Sums of squares for a spin-½ chain with XYY, YYX, XZ, ZX and X terms

Each site n ∈ ℤ has a spin ½, with Pauli matrices Xₙ, Yₙ, Zₙ, and

H = Σₙ [XₙYₙ₊₁Yₙ₊₂ + YₙYₙ₊₁Xₙ₊₂ + XₙZₙ₊₁ + ZₙXₙ₊₁ + Xₙ].

Bound the ground-state energy per site, e, by writing H as a constant plus squares.

Bounds are rounded outwards (lower ones down, upper ones up). Gaps come from the printed numbers.

Term by term, e ≥ −5. Anticommuting terms do better, with a term shared among its translates where that helps: (X₁Y₂Y₃ + X₁Z₂ + X₂)² = 3 and (0.5Y₁Y₂X₃ + 0.5Y₂Y₃X₄ + Z₃X₄)² = 1.5, so e ≥ −√3 − √1.5 ≥ −2.957.

A square A†A has a nonnegative mean, and a Pauli string's lies in [−1, 1]. Write ≃ for equality once summed over translates.
A = 8 + 3X₂ + 5X₁Z₂ + 4X₁Y₂Y₃ + 2X₂Y₃Y₄ has A†A = 118 + 48X₂ + 80X₁Z₂ + 12Y₃Y₄ + 64X₁Y₂Y₃ + 32X₂Y₃Y₄ ≃ 118 + 48X₁ + 80X₁Z₂ + 12Y₁Y₂ + 96X₁Y₂Y₃.
B = 1 − 3iY₁ + X₂ − 4iY₂ − 2Z₃ − 10iY₂X₃ + 4Z₃X₄ − 5Y₂Y₃X₄ has B†B = 172 + 2X₂ + 8Z₂ + 80X₃ − 4Z₃ − 16X₄ + 24Y₁Y₂ − 4X₂Z₃ − 40Y₂Y₃ + 20Z₂X₃ + 108Z₃X₄ + 60Y₁Y₂X₃ + 8X₂Z₃X₄ + 70Y₂Y₃X₄ ≃ 172 + 66X₁ + 4Z₁ − 4X₁Z₂ − 16Y₁Y₂ + 128Z₁X₂ + 8X₁Z₂X₃ + 130Y₁Y₂X₃.
C = 1 + 5X₂ + iY₂ + 2Z₃ − 3iX₁Y₂ − Z₃X₄ + Y₂Y₃X₄ has C†C = 42 − 6X₁ + 10X₂ − 10Z₂ + 4Z₃ − 4X₄ + 30X₁Z₂ + 20X₂Z₃ − 2Z₃X₄ − 10X₂Z₃X₄ + 2Y₂Y₃X₄ ≃ 42 − 6Z₁ + 50X₁Z₂ − 2Z₁X₂ − 10X₁Z₂X₃ + 2Y₁Y₂X₃.
The summand of H is then ≃ 0.0103 A†A + 0.00763 B†B + 0.0041 C†C − 2.69996 + 0.00202 X₁ − 0.00592 Z₁ + 0.00152 X₁Z₂ − 0.00152 Y₁Y₂ + 0.03156 Z₁X₂ + 0.0112 X₁Y₂Y₃ − 0.02004 X₁Z₂X₃ − 0.0001 Y₁Y₂X₃, so e ≥ −2.77384, after subtracting the sizes of the leftover strings.

Matrix-product states of bond dimension χ give e ≤ −2.572 (χ = 2), −2.5807 (χ = 4) and −2.5810 (χ = 8 to 32). From its unrounded means, the best has ⟨A†A⟩ = 7.8, ⟨B†B⟩ = 8.2 and ⟨C†C⟩ = 4.4. With their weights these contribute 0.080 + 0.063 + 0.018 = 0.161 to its excess of about 0.193 over −2.77384, and the leftover strings the rest. The best product state found has −1.7821, which puts the correlation energy at about 0.7989. Gaps to −2.5810 below are fractions of that.

A semidefinite program finds the best squares built from all strings, of limited length, in a window of sites, with leftover terms of H bounded by their size:

most factors | most sites spanned | window | strings | e ≥ | gap | time
1 | 1 | 4 | 13 | −4.189 | 201% | 0.02 s
1 | 1 | 12 | 37 | −4.185 | 201% | 0.04 s
2 | 2 | 4 | 40 | −2.653 | 9.0% | 0.04 s
2 | 2 | 10 | 112 | −2.616 | 4.4% | 0.5 s
2 | 3 | 6 | 100 | −2.5893 | 1.0% | 0.3 s
3 | 3 | 4 | 112 | −2.604 | 2.9% | 0.3 s
3 | 3 | 6 | 208 | −2.5863 | 0.66% | 3 s
2 | 3 | 10 | 184 | −2.5853 | 0.54% | 3 s

So −2.5853 ≤ e ≤ −2.5810. The lower bound comes from the row (2, 3, 10), by a separate certificate that is not printed. The row (2, 3, 6) falls from −2.5893 to −2.595 when the squares may not use YₙXₙ₊₁ anywhere, −2.595 without XₙYₙ₊₁, −2.594 without Yₙ, −2.593 without Xₙ, −2.592 without ZₙXₙ₊₁, −2.592 without XₙZₙ₊₁, −2.592 without ZₙYₙ₊₁ and −2.592 without YₙZₙ₊₁. Other strings, which it uses no more than these, were not tested.

uncertified mean | best row's optimum | trial state
XₙYₙ₊₁Yₙ₊₂ | −0.421 | −0.414
YₙYₙ₊₁Xₙ₊₂ | −0.421 | −0.414
XₙZₙ₊₁ | −0.570 | −0.572
ZₙXₙ₊₁ | −0.570 | −0.572
Xₙ | −0.603 | −0.610
Zₙ | 0.373 | 0.380
YₙYₙ₊₁ | 0.373 | 0.375
XₙZₙ₊₁Xₙ₊₂ | 0.704 | 0.706